Second-order bounds on the π population of C1 in CH₂CHCHCHCHCHCHS

C₇H₈S is the planar all-trans zigzag CH₂–CH–CH–CH–CH–CH–CH–S, numbered 1 to 8 in that order. Its chain bonds lie in the yz plane at ±30° to +y, with the even atoms towards +z, and all its angles are 120°. It has C1–C2 = 1.35, C2–C3 = 1.45, C3–C4 = 1.37, C4–C5 = 1.44, C5–C6 = 1.37, C6–C7 = 1.44, C7–S8 = 1.65 and C–H = 1.09 Å. Ĥ is the Coulomb Hamiltonian of 8 π electrons (58 more are frozen) in 8 orbitals: π₁² π₂² π₃² π₄² of Hartree–Fock (RHF) in cc-pVDZ, and the 4 virtual π combinations closest to the STO-3G space. Its rounded integrals define a finite-basis problem, not the continuum one. Energies are in Eh, with totals counted from E(RHF) = −667.215 Eh. The Fock levels are π₁ −0.494, π₂ −0.445 (21% on C2), π₃ −0.375 (27% on S8), π₄ −0.290 (23% on S8), π₅ 0.092 (22% each on C7 and S8), π₆ 0.210, π₇ 0.322 and π₈ 0.396 (23% on C4). Percentages are uncertified weights of orbitals on atoms and, below, of vectors in excitations i → a of the RHF determinant (only the largest are listed).

ψ is the lowest of 1764 ¹A′ states (in Cs), and A is the π population of C1, the number of electrons in its atomic orbital. Operators are projected on these states. Atomic orbitals are the valence STO-3G functions, projected on the active orbitals and Löwdin-orthogonalized. Enclose ⟨A⟩ in ψ with a width quadratic in the error of the trial states φ: Ritz vectors in the Hartree–Fock determinant's Krylov spaces. A sharp floor under the second level may be used. Bounds are rounded outwards. Widths are taken from the printed bounds; other table entries, intermediate steps and diagnostics use unrounded values.

As exceptions, shares of the width and ratios quoted in the text come from the printed numbers. The bound s on the sine of φ's angle to ψ is rounded up.

The one-electron matrix of A has the rounded eigenvalues 0 (×7), 1. Filling the unrounded ones from either end with 4 pairs gives A₋ = 0 ≤ A ≤ A₊ = 2. The second ¹A′ level (23% π₄² → π₅²), rounded down, is β = 0.133. A verified Cholesky factorization of Ĥ − β plus a rank-one term proves that only ψ lies below it (this step needs the whole matrix, and is not timed below). Let E and a be the means in φ, r = (Ĥ − E)φ, σ = ‖r‖ and f = (A − a)φ. By Temple and Eckart, the sine of φ's angle to ψ is at most s = σ/√(σ² + (β − E)²).

For x ⊥ φ, subtracting [Ĥ, |x⟩⟨φ| − |φ⟩⟨x|] from A leaves ⟨A⟩ unchanged since ψ is an eigenstate (the hypervirial theorem). In φ, the mean becomes a′ = a − 2⟨r, x⟩ and the spread ρ = ‖f − Kx‖, where K is Ĥ − E projected off φ. Splitting ψ along and across φ then puts ⟨A⟩ between a′ ∓ 2sρ + s²(A∓ − a′ ∓ 2σ‖x‖), and solving Kx ≈ f removes the term linear in s.

Krylov 8 has E = −0.0958 and σ = 0.006023, so s = 0.006023/√(0.006023² + 0.2288²) ≈ 0.0264. It has a = 1.00516, ‖f‖ = 0.5612 and ⟨r, f⟩ = −0.000111. On f, K has mean 0.46988 and root mean square 0.47794, so the best multiple is x = (0.46988/0.47794²) f = 2.06 f, with ρ = 0.5612×√(1 − (0.46988/0.47794)²) ≈ 0.103. With x minimizing ρ among m vectors f, Kf, …:
m | ms | ρ | ‖x‖ | a′ | 2sρ | lower | upper
0 | – | 0.561 | 0 | 1.00516 | 0.0295 | 0.974 | 1.036
1 | 29 | 0.103 | 1.15 | 1.00561 | 0.00540 | 0.999 | 1.012
2 | 70 | 0.0492 | 1.22 | 1.00578 | 0.00259 | 1.0024 | 1.0091
4 | 130 | 0.0170 | 1.26 | 1.00598 | 0.000897 | 1.0043 | 1.0076
8 | 200 | 0.00309 | 1.26 | 1.00606 | 0.000163 | 1.0051 | 1.0070
16 | 280 | 4.49×10⁻⁵ | 1.26 | 1.00606 | 2.36×10⁻⁶ | 1.0053 | 1.0068

At m = 16 the bounds are 1.00606 − 2.36×10⁻⁶ − 0.000692×(1.006 + 0.015) and 1.00606 + 2.36×10⁻⁶ + 0.000692×(0.994 + 0.015). The two terms in ρ are then 0.31% of the width, against 95% at m = 0. The last x is 15% π₃ → π₆, 14% π₄ → π₆ and 12% π₄ → π₅, and its largest contributions to a′ − a are 0.0011 (π₄ → π₆), 0.0010 (π₄ → π₅) and −0.00092 (π₃ → π₅).

Diagonalization gives 1.006076, from which these errors are counted. Each row uses the first m within 15% of its best width (before clipping to A's range), and the last column divides its width by 0.0155, the distance from RHF's 0.9906 to the uncertified true 1.0061 (A₋ or A₊ marks a bound no better than that):
φ | dimension | σ | s | error of a | of the last a′ | width at m = 0 | m used | lower | upper | relative width
RHF | 1 | 0.255 | 0.887 | −0.016 | 0.017 | 2.0 | 2 | A₋ | A₊ | 130
Krylov 2 | 2 | 0.116 | 0.479 | −0.015 | 0.0034 | 1.7 | 4 | 0.66 | 1.34 | 44
Krylov 4 | 4 | 0.0354 | 0.154 | −0.0085 | 0.00054 | 0.40 | 8 | 0.979 | 1.034 | 3.5
Krylov 6 | 6 | 0.0154 | 0.0675 | −0.0034 | −2.0×10⁻⁵ | 0.17 | 8 | 1.000 | 1.012 | 0.77
Krylov 8 | 8 | 0.00602 | 0.0264 | −0.00092 | −1.2×10⁻⁵ | 0.062 | 16 | 1.0053 | 1.0068 | 0.097
Krylov 12 | 12 | 0.000733 | 0.00321 | −5.4×10⁻⁵ | 5.3×10⁻⁸ | 0.0073 | 16 | 1.006065 | 1.006087 | 0.0014

From Krylov 2 to Krylov 12, s falls 150-fold, the plain width 230-fold and the corrected one 31000-fold. The RHF value, 0.9905542, is first excluded by Krylov 6, and Krylov 12 proves that correlation in this space raises ⟨A⟩ by 0.015510 to 0.015533. Of the uncertified shift, 0.0155, changes of occupation (chiefly π₂ −0.059, π₃ −0.080, π₄ −0.117, π₅ +0.126 and π₆ +0.081) supply −0.0029. The other 0.0184 is off-diagonal, A_pq times the density matrix, with its largest terms from π₄–π₅ (2×0.111×0.0768 ≈ 0.017), π₃–π₆ (2×0.198×0.0310 ≈ 0.012) and π₄–π₆ (2×0.174×(−0.0235) ≈ −0.0082).

Changing C7–S8 from 1.65 Å, with new orbitals, Krylov 12 gives:
C7–S8 | RHF | range | s | m | ρ | a′ | lower | upper
1.50 Å | 1.001 | [0, 2] | 0.0023 | 16 | 3.4×10⁻⁵ | 1.010815 | 1.010809 | 1.010820
1.80 Å | 0.978 | [0, 2] | 0.0051 | 16 | 5.4×10⁻⁵ | 1.000837 | 1.000811 | 1.000864
2.00 Å | 0.96 | [0, 2] | 0.011 | 16 | 0.00018 | 0.99139 | 0.99127 | 0.99150

So ⟨A⟩ falls at each step from 1.50 Å to 2.00 Å.